Gap of a frustration-free condensate with 3 modes

N bosons with annihilators a, b, c have the Hamiltonian H/N, where H = B₁†B₁ + B₂†B₂ + B₃†B₃ and
B₁ = a² − bc
B₂ = ab − b²
B₃ = ac − c²
Bound the least nonzero level Δ as N → ∞.

All bounds are rounded outwards (lower ones down, upper ones up). The percentage width comes from the printed bounds.

H is a sum of positive terms hᵢⱼ, one for each pair of particles. On monomials in the creation operators it acts by differentiation, and is an integer matrix. Two particles: H = [[2,−1], [−2,1]] on a²,bc; H = [[1,−2], [−1,2]] on ab,b²; H = [[1,−2], [−1,2]] on ac,c². So a pair term has norm 3.

Upper bounds. A condensate φ on which every B vanishes has zero energy. Move one boson to an eigenvector of the weighted sum of ∇B∇Bᵀ/|φ|². That state is an eigenstate of H/N up to an error of order 1/√N, so each nonzero eigenvalue x is at least Δ. For example, by amplitudes a:b:c,
1:1:1 has [[6,−3,−3], [−3,2,1], [−3,1,2]]/3, x(3x − 1)(x − 3) = 0, so Δ ≤ 1/3.

Lower bounds. H² sums products of pair terms that coincide (≥ 0), share one particle (T) or are disjoint (R ≥ 0). If T + tR ≥ κH for n particles and some fixed t, averaging over the n-subsets of N particles gives T + tR(n − 3)/(N − 3) ≥ κH(N − 2)/(n − 2). For large N the left side is at most H², so Δ ≥ κ/(n − 2). For n = 3, κ is the least generalized eigenvalue away from the zero mode. On the class of connected states on which H acts:
a³,a²b,a²c,ab²,abc,ac²,b³,b²c,bc²,c³: H = [[6,0,0,0,−1,0,0,0,0,0], [0,4,0,−2,0,0,0,−2,0,0], [0,0,4,0,0,−2,0,0,−2,0], [0,−2,0,4,0,0,−6,0,0,0], [−6,0,0,0,3,0,0,−2,−2,0], [0,0,−2,0,0,4,0,0,0,−6], [0,0,0,−2,0,0,6,0,0,0], [0,−2,0,0,−1,0,0,4,0,0], [0,0,−2,0,−1,0,0,0,4,0], [0,0,0,0,0,−2,0,0,0,6]], T = [[24,0,0,0,−6,0,0,2,2,0], [0,12,0,−10,2,0,12,−10,0,0], [0,0,12,0,2,−10,0,0,−10,12], [0,−10,0,20,0,0,−42,4,0,0], [−36,4,4,0,10,0,0,−8,−8,0], [0,0,−10,0,0,20,0,0,4,−42], [0,4,0,−14,0,0,30,0,0,0], [6,−10,0,4,−4,0,0,10,2,0], [6,0,−10,0,−4,4,0,2,10,0], [0,0,4,0,0,−14,0,0,0,30]], (κ − 3)²(κ − 6)(κ³ − 3κ² − 17κ − 5)(κ³ − 3κ² − 9κ + 3) = 0, κ = −2.668
That proves nothing.

Lower bounds on Δ as n grows. Knabe's version uses only the n-particle gap ε and the pair term's norm, and the other columns are κ/(n − 2):
n | largest matrix | gap ε of H ≥ | Knabe (ε − 3)/(n − 2) | t = 0 | t = 1 | t = 100 | seconds
3 | 10 | 0.3315 | none | fails (≈ −2.7) | fails (≈ −2.7) | fails (≈ −2.7) | 0.01
4 | 15 | 0.679 | none | fails (≈ −1.2) | fails (≈ −1.2) | fails (≈ −1.1) | 0.01
5 | 21 | 1.019 | none | fails (≈ −0.73) | fails (≈ −0.66) | 0.172 | 0.01
7 | 36 | 1.692 | none | fails (≈ −0.33) | fails (≈ −0.26) | 0.283 | 0.02
10 | 66 | 2.696 | none | fails (≈ −0.097) | fails (≈ −0.038) | 0.309 | 0.03
15 | 136 | 4.365 | 0.105 | 0.0620 | 0.105 | 0.320 | 0.1
25 | 351 | 7.7 | 0.204 | 0.177 | 0.204 | 0.3265 | 0.8

So 0.3265 ≤ Δ ≤ 1/3, a width of 2.1% of the upper bound. A worst state (uncertified) at n = 25, t = 100 has mean composition 32:34:34%, against 33:33:33% (100% in all before rounding) for the best condensate above.